Young-diagram inequalities for an SU(3) strip with four sites, one pentagon and one pendant site per cell

For each n ∈ ℤ, the sites aₙ, bₙ, cₙ and dₙ have three states (colours), P swaps two sites, and

H = Σₙ [P(aₙ, bₙ) + P(aₙ, aₙ₊₁) + P(bₙ, cₙ) + P(bₙ, dₙ) + P(dₙ, bₙ₊₁)].

Bound the ground-state energy per cell, e, in exact rationals.

Bounds and percentage ranges are rounded outwards (lower ends down, upper ends up), but values after ≈ are rounded to the nearest. The gap and percentages come from the printed bounds.

Averaged over n, let x = ⟨P(aₙ, bₙ)⟩, y = ⟨P(aₙ, aₙ₊₁)⟩, z = ⟨P(bₙ, cₙ)⟩ and u = ⟨P(bₙ, dₙ) + P(dₙ, bₙ₊₁)⟩/2, so that e = x + y + z + 2u. A block here is two groups of sites, with one coupling inside each and one between them. The sum P(A) of all swaps in a group equals Σ(column − row) over the boxes of its Young diagram, which has at most three rows and is written by row lengths. The swaps across are P(A; B) = P(A ∪ B) − P(A) − P(B), and α⊗β → γ gives the diagrams of A, B and A ∪ B. A block's lowest level, averaged over its images under the lattice's symmetries, is a linear inequality on the means, and a linear program combines these.

Single bonds give x ≥ −1, y ≥ −1, z ≥ −1 and u ≥ −1, so e ≥ −1 − 1 − 1 − 2 = −5. Such blocks of three gain nothing in x, y, z and u alone.

Blocks of four sites:
- P(a₁, b₂, a₃; a₂) is least for [21]⊗[1] → [211], at −2 − 0 = −2, so x + 2y ≥ −2 (the last optimum had −3).
- P(a₁, c₁, d₁; b₁) is least for [21]⊗[1] → [211], at −2 − 0 = −2, so x + z + u ≥ −2 (was −3).
- P(d₁, a₂, d₂; b₂) is least for [21]⊗[1] → [211], at −2 − 0 = −2, so x + 2u ≥ −2 (was −3).
- P(d₁, c₂, d₂; b₂) is least for [21]⊗[1] → [211], at −2 − 0 = −2, so z + 2u ≥ −2 (was −3).
Then e = (1/2)(x + 2y) + (1/3)(x + z + u) + (1/6)(x + 2u) + (2/3)(z + 2u) ≥ −1 − 2/3 − 1/3 − 4/3 = −10/3 ≈ −3.3333. An optimal point is x = −2/3, y = −2/3, z = −2/3, u = −2/3.

Blocks of five sites:
- P(d₁, a₂, c₂, d₂; b₂) is least for [22]⊗[1] → [221], at −2 − 0 = −2, tied with [31]⊗[1] → [311], so x + z + 2u ≥ −2 (was −8/3).
Then e = (1/2)(x + 2y) + (1/2)(x + z + 2u) + (1/2)(z + 2u) ≥ −1 − 1 − 1 = −3. An optimal point is x = 0, y = −1, z = −1, u = −1/2. Such blocks of six gain nothing in x, y, z and u alone.

All two-group blocks of up to six among nine consecutive sites (ordered a₁, b₁, c₁, d₁, a₂, …), with 23 unknowns, stay at −3.

From above, take products of antisymmetrized blocks. A swap is −1 inside one, and between blocks its mean is the chance of equal colours. Periods of 1, 2 and 3 cells were searched.
- Single sites, repeated every two cells: give colour 1 to a₁, c₁, d₁, c₂, d₂, colour 2 to b₁, a₂ and colour 3 to b₂. Then x = 0, y = 0, z = 0 and u = 0, so e ≤ 0.
- Pairs, repeated every two cells: antisymmetrize b₁c₁ in colours {1, 2} and a₂b₂ in colours {1, 2}; give colour 3 to a₁, d₁, c₂, d₂. Then x = (0 − 1)/2 = −1/2, y = 0, z = (−1 + 0)/2 = −1/2 and u = 0, so e ≤ −1.
- Up to three sites, repeated every three cells: antisymmetrize a₁a₂a₃ in a singlet, b₁c₁d₁ in a singlet, b₂c₂d₂ in a singlet and b₃c₃d₃ in a singlet. Then x = 1/3, y = (−2×1 + 1/3)/3 = −5/9, z = −1 and u = (−3×1 + 3×1/3)/6 = −1/3, so e ≤ −17/9 ≈ −1.8889.

Numerically, weighted clusters of 9 sites certify e ≥ −2.836 (0.5 s for the best cluster tried), and a matrix-product state of bond dimension 32 certifies e ≤ −2.438 (7 s). The gap between the rational bounds −3 and −17/9 is 1.11, about 27% of the best upper bound's depth below the infinite-temperature energy of 5/3. By the numerical bounds, the rational lower bound's own error is 14 to 51% of that gap.

The matrix-product state has x = −0.089, y = −0.596, z = −0.828 and u = −0.463 (uncertified).

With coupling J on the u bonds, e = x + y + z + 2Ju. The inequalities above give:

J | optimal x, y, z, u | e ≥
0 to 1/2 | −1, −1/2, −1, 0 | −5/2
1/2 to 1 | 0, −1, −1, −1/2 | −2 − J
1 to 4 | 0, −1, 0, −1 | −1 − 2J